Closed-form bounds for a 14-site piece of the square lattice in the Hubbard model

The sites, with one orbital each, lie on a square grid:

 1   2
 3   4   5   6   7
     8       9  10  11
    12  13  14

The 16 nearest-neighbour bonds are 1–2, 3–4–5–6–7, 9–10–11, 12–13–14, 1–3, 2–4, 4–8, 6–9, 7–10, 8–12 and 9–14. The Hamiltonian is H = −t Σ hᵢⱼ + U Σ nᵢ↑nᵢ↓, where hᵢⱼ = Σσ (c†ᵢσ cⱼσ + h.c.) hops along a bond. Here t = 1 and U = 1, so energies are in units of t.

We bracket E₀, the lowest energy of this finite lattice model with 14 electrons, from the bond graph and its spectrum. Working figures are rounded, while bounds come from interval arithmetic.

Bounds are rounded outwards (lower ones down, upper ones up), and working figures to the nearest. Gaps and percentages come from the printed bounds.

The graph is bipartite, with the eight sites 2, 3, 5, 7, 8, 9, 11 and 13 on one sublattice and six on the other, so by Lieb's theorem the ground state has spin 1. Its adjacency matrix A has two zero eigenvalues, and the others are ±x, where y = x² solves y⁶ − 16y⁵ + 92y⁴ − 233y³ + 262y² − 115y + 10 = 0. So x = 2.49022, 2.22045, 1.61895, 1.12395, 0.93311 and 0.33683. Dropping the repulsion gives E₀ ≥ −2Σx ≥ −17.448.

At half filling the repulsion equals 0.5Σ(nᵢ − 1)². Give each site all of its repulsion and half of each hop. Its d neighbours act as one orbital with hopping √d/2, so that star's lowest energy is 0.25 − √(0.0625 + d). With one of degree 1, nine of degree 2, three of degree 3 and one of degree 4, E₀ ≥ −0.7808 − 9×1.1862 − 3×1.5000 − 1.7656 = −17.7222, which is below −2Σx.

Langer and Mattis's bound splits H − 3.5 by spin, into two copies of Tσ + 0.25Σsᵢ(nᵢσ − ½), where Tσ is one spin's hopping and sᵢ = 2nᵢ,−σ − 1 = ±1 is conserved. With s the diagonal matrix of those signs, each is at least −½tr√(A² + 0.0625 − 0.25(As + sA)). Changing sign on one sublattice reverses only the last term, so by concavity it can be dropped:
E₀ ≥ 3.5 − tr√(A² + 0.0625) ≈ 3.5 − 2(2.5027 + 2.2345 + 1.6381 + 1.1514 + 0.9660 + 0.4195) − 2×0.25 = −14.8244, and the certified bound is E₀ ≥ −14.825.

For upper bounds, let the two spins fill the negative levels of −A with opposite staggered potentials ±Δ. At Δ = 0.1, with ω = √(x² + Δ²), each eigenvalue ±x contributes −x²/ω to the hopping energy and Δ/ω to the total staggered moment.

x | eigenvalues | ω | x²/ω | Δ/ω
2.49022 | 2 | 2.4922 | 2.4882 | 0.0401
2.22045 | 2 | 2.2227 | 2.2182 | 0.0450
1.61895 | 2 | 1.6220 | 1.6159 | 0.0617
1.12395 | 2 | 1.1284 | 1.1195 | 0.0886
0.93311 | 2 | 0.9385 | 0.9278 | 0.1066
0.33683 | 2 | 0.3514 | 0.3229 | 0.2846
0.00000 | 2 | 0.1000 | 0.0000 | 1.0000

The hopping energy is −17.3850, and the moment per site is m = 0.23237. Each site's double occupancy is (1 − mᵢ²)/4, and uneven moments only lower the total, so this spin-density wave's repulsion is at most 3.5(1 − m²) ≈ 3.3110, and E₀ ≤ −14.073. A self-consistent unrestricted determinant reaches −14.151, with |n↑ − n↓| = 0.55 (2, 3), 0.31 (11), 0.27 (5), 0.26 (8, 9), 0.25 (13), 0.15 (1), 0.11 (7), 0.09 (4, 12), 0.08 (14) and 0.07 (6, 10) on the sites in brackets.

A product of singlets puts the two-electron ground state on 1–3, 4–8, 6–7, 9–14, 10–11 and 12–13 (0.5 − √4.25 = −1.5616 each), and leaves one electron on each of sites 2 and 5. The other 10 bonds average to zero, so E₀ ≤ −9.369.

With the unrestricted determinant, −14.825 ≤ E₀ ≤ −14.151, a gap of 4.8% of that state's binding energy from separate sites. The ground state is also a trial state at any other U′, with energy E₀ + (U′ − 1)D, where D = Σ⟨nᵢ↑nᵢ↓⟩. Langer and Mattis's bound is −17.448 at U′ = 0 and −11.199 at U′ = 3, so (−11.199 + 14.151)/2 ≤ D ≤ (−14.151 + 17.448)/1. The mean double occupancy D/14 therefore lies between 0.105 and 0.236.